Exactly solvable pieces for the SU(5) Heisenberg model on the three-dimensional Lieb lattice

SU(5) spins, each with five colours, sit on the infinite three-dimensional Lieb lattice (a simple cubic lattice with an extra site on every bond). Its 3D cell has four sites (A, B1 to B3), and B1(0,1,0) is B1 shifted by (0,1,0) cells. Each cell's six bonds are equivalent, with J = 1: A–B1, A–B1(0,1,0), A–B2, A–B2(0,0,1), A–B3, A–B3(−1,0,0).
H = Σ J Pᵢⱼ counts each bond once, and Pᵢⱼ swaps two sites' colours. Bound the ground-state energy per site, e.

Decimal bounds are rounded outwards (lower ones down, upper ones up). Gaps and percentages come from the printed numbers.

Let p be the mean of ⟨P⟩ over the bonds. There are 3/2 bonds per site, so e = (3/2)p. An operator inequality on a small piece, averaged over its symmetry copies, constrains p in any state. Minimizing e under such constraints gives a lower bound. A piece's sites are numbered as listed. The sum C of all swaps within a set equals Σ (column − row) over the boxes of its Young diagram, which has at most five rows, and subsets' diagrams combine by the Littlewood–Richardson rule. Diagrams are given by row lengths, in the order of the C terms.

Single bonds allow −1 ≤ p ≤ 1, so e ≥ −3/2, with the optimum p = −1.

Stars.
(a) On the six-arm star {A, B1, B2, B3, B1(0,1,0), B2(0,0,1), B3(−1,0,0)}, P₁₂+P₁₃+P₁₄+P₁₅+P₁₆+P₁₇ = C(1…7) − C(2…7) has minimum −4, at [2,2,1³] [2,2,1,1] (C = −9, −5) and [3,1⁴] [3,1³] (C = −7, −3), and next −3, for example at [2³,1] [2³] (C = −6, −3). Its six bonds give 6p ≥ −4, which the last optimum's −6 violates.
By (a), e = (1/4)(6p) ≥ −1, now at p = −2/3.

Trial states give upper bounds.
A group of n sites, antisymmetrized in n colours, has P = −1 inside. Between groups of n and m sites with s colours in common, ⟨P⟩ = s/(nm).
Colour {A, B1, B3, B2(0,0,1)} with 1,2,3,4 and {B2, A(0,0,−1), B1(0,0,−1), B3(0,0,−1)} with 1,2,3,5, and repeat by (1,1,0), (1,0,1) and (0,1,1). Then p = (6 × (−1) + 6 × 3/16)/12 = −13/32, so e ≤ −39/64 < −0.6093.
Colour {A, B3, B2(0,0,1), B3(−1,0,0)} with 1,2,3,4, {B1, A(0,−1,0), B2(0,−1,1)} with 1,3,5 and {B2, A(0,0,−1), B1(0,0,−1), B3(0,0,−1), B1(0,1,−1)} with 1,2,3,4,5, and repeat by (1,1,−1), (1,0,1) and (0,1,1). Then p = (9 × (−1) + 3 × 1/6 + 6 × 1/5)/18 = −73/180, so e ≤ −73/120 < −0.6083.
Random colours have e = 3/10, and the first state gains 291/320 on that.

Each row keeps the pieces above it, except in the last column. Gaps run from the exact fractions above to the −39/64 of the first state, relative to that gain.
pieces added | inequalities kept for these pieces (the strongest for each left side) | e ≥ | gap | e ≥ from these and single bonds
single bonds | 2 | −1.5000 | 98% | −1.5000
stars | 1 | −1.0000 | 43% | −1.0000

So −1.0000 ≤ e ≤ −0.6093.

With unweighted pieces alone, the bound depends on the number of colours as follows:
colours | inequalities that decide | e ≥
2 | 6p ≥ −1 (six-arm star) | −1/4
3 | 6p ≥ −2 (six-arm star) | −1/2
4 | 6p ≥ −3 (six-arm star) | −3/4
5 | 6p ≥ −4 (six-arm star) | −1
6 | 6p ≥ −5 (six-arm star) | −5/4
8 | p ≥ −1 (bond) | −3/2